Lattice gas on a chain with the infinite-range repulsion 36/r², altered at short range

Each site of an infinite chain holds at most one classical particle, and every pair at distance r costs V(r) = 36/r², except that V(1) = 4 and V(2) = 4. Bound the least energy per site, E₀, over all configurations of density θ = 1/3, 4/11, 5/8 or 3/4.

Bounds, including those on the terms of a sum, are rounded outwards (lower ones down, upper ones up) after allowing for numerical error, so even a round value can move by one in the last place. Gaps come from the printed bounds.

Number the particles along the chain. The distance from one to its k-th successor is an integer with mean k/θ. If a potential U is convex, Jensen's inequality says that it costs least when that distance takes only the two nearest integers. Summing over k gives Hubbard's lower bound.

Here V = 4, 4, 4, 9/4, 36/25, 1, … is not convex, as its second difference is −7/4 at r = 3. The greatest convex U below V differs from it in U(2) = 84/25, U(3) = 68/25 and U(4) = 52/25.

Another bound treats distances below R exactly, by a linear program over the frequencies of R-site windows. The positive tail can be dropped, or kept as a convex potential by extending it linearly inwards. For R = 3 the extension is 15/2 and 23/4 at r = 1 and 2, which leaves −7/2 and −7/4 for the windows. Hubbard's bound on the convex part is then added to theirs.

At θ = 1/3, k = 1 costs at least U(3) = 2.72 per particle. Each further step in k adds 3 to the distances, and all those terms add at least 2.5797. The sum, times θ, gives E₀ ≥ 1.7665. The most even pattern, 100 repeated, has E ≤ 2.1933. Repeating 110000 does better, with E ≤ 1.7948. So Hubbard's bound leaves a gap of 1.6% of that energy. The table gives the lower bounds from windows, with their gaps.

R | tail dropped | tail kept
3 | 0 (100%) | 0.4432 (75%)
6 | 0.9066 (49%) | 1.7665 (1.6%)
8 | 1.2644 (30%) | 1.7756 (1.1%)
10 | 1.3624 (24%) | 1.7904 (0.25%)

So 1.7904 ≤ E₀ ≤ 1.7948.

At θ = 4/11, k = 1 to 4 cost at least (U(2) + 3U(3))/4 = 2.88, (U(5) + U(6))/2 = 1.22, (3U(8) + U(9))/4 ≥ 0.5329 and U(11) ≥ 0.2975 per particle. Each further 4 in k adds 11 to the distances, and all those terms add at least 1.0548. The sum, times θ, gives E₀ ≥ 2.1764. The most even pattern, 10100100100 repeated, has E ≤ 2.5838. Repeating 11000110000 does better, with E ≤ 2.2262. So Hubbard's bound leaves a gap of 2.2%.

R | tail dropped | tail kept
3 | 0.1818 (92%) | 0.8337 (63%)
6 | 1.2290 (45%) | 2.1919 (1.5%)
8 | 1.6106 (28%) | 2.2151 (0.50%)
10 | 1.6640 (25%) | 2.2212 (0.22%)

So 2.2212 ≤ E₀ ≤ 2.2262.

At θ = 5/8, k = 1 to 5 cost at least (2U(1) + 3U(2))/5 = 3.616, (4U(3) + U(4))/5 = 2.592, (U(4) + 4U(5))/5 = 1.568, (3U(6) + 2U(7))/5 ≥ 0.89387 and U(8) = 0.5625 per particle. Each further 5 in k adds 8 to the distances, and all those terms add at least 2.55616. The sum, times θ, gives E₀ ≥ 7.3678. The most even pattern, 11011010 repeated, has E ≤ 8.2904. Repeating 1111001110011100 does better, with E ≤ 7.9496. So Hubbard's bound leaves a gap of 7.3%.

R | tail dropped | tail kept
3 | 2.2500 (72%) | 6.5403 (18%)
6 | 5.2724 (34%) | 7.9115 (0.48%)
8 | 6.0965 (23%) | 7.9401 (0.12%)
10 | 6.4128 (19%) | 7.9443 (0.067%)

So 7.9443 ≤ E₀ ≤ 7.9496.

At θ = 3/4, k = 1 to 3 cost at least (2U(1) + U(2))/3 ≥ 3.7866, (U(2) + 2U(3))/3 ≥ 2.9333 and U(4) = 2.08 per particle. Each further 3 in k adds 4 to the distances, and all those terms add at least 5.7954. The sum, times θ, gives E₀ ≥ 10.946. The most even pattern, 1110 repeated, has E ≤ 12.035. Repeating 1111011110111100 does better, with E ≤ 12.026. So Hubbard's bound leaves a gap of 9.0%.

R | tail dropped | tail kept
3 | 4.000 (67%) | 10.721 (11%)
6 | 8.244 (31%) | 11.991 (0.29%)
8 | 9.274 (23%) | 12.016 (0.083%)
10 | 9.860 (18%) | 12.020 (0.050%)

So 12.020 ≤ E₀ ≤ 12.026.

The linear programs took 0.8 s.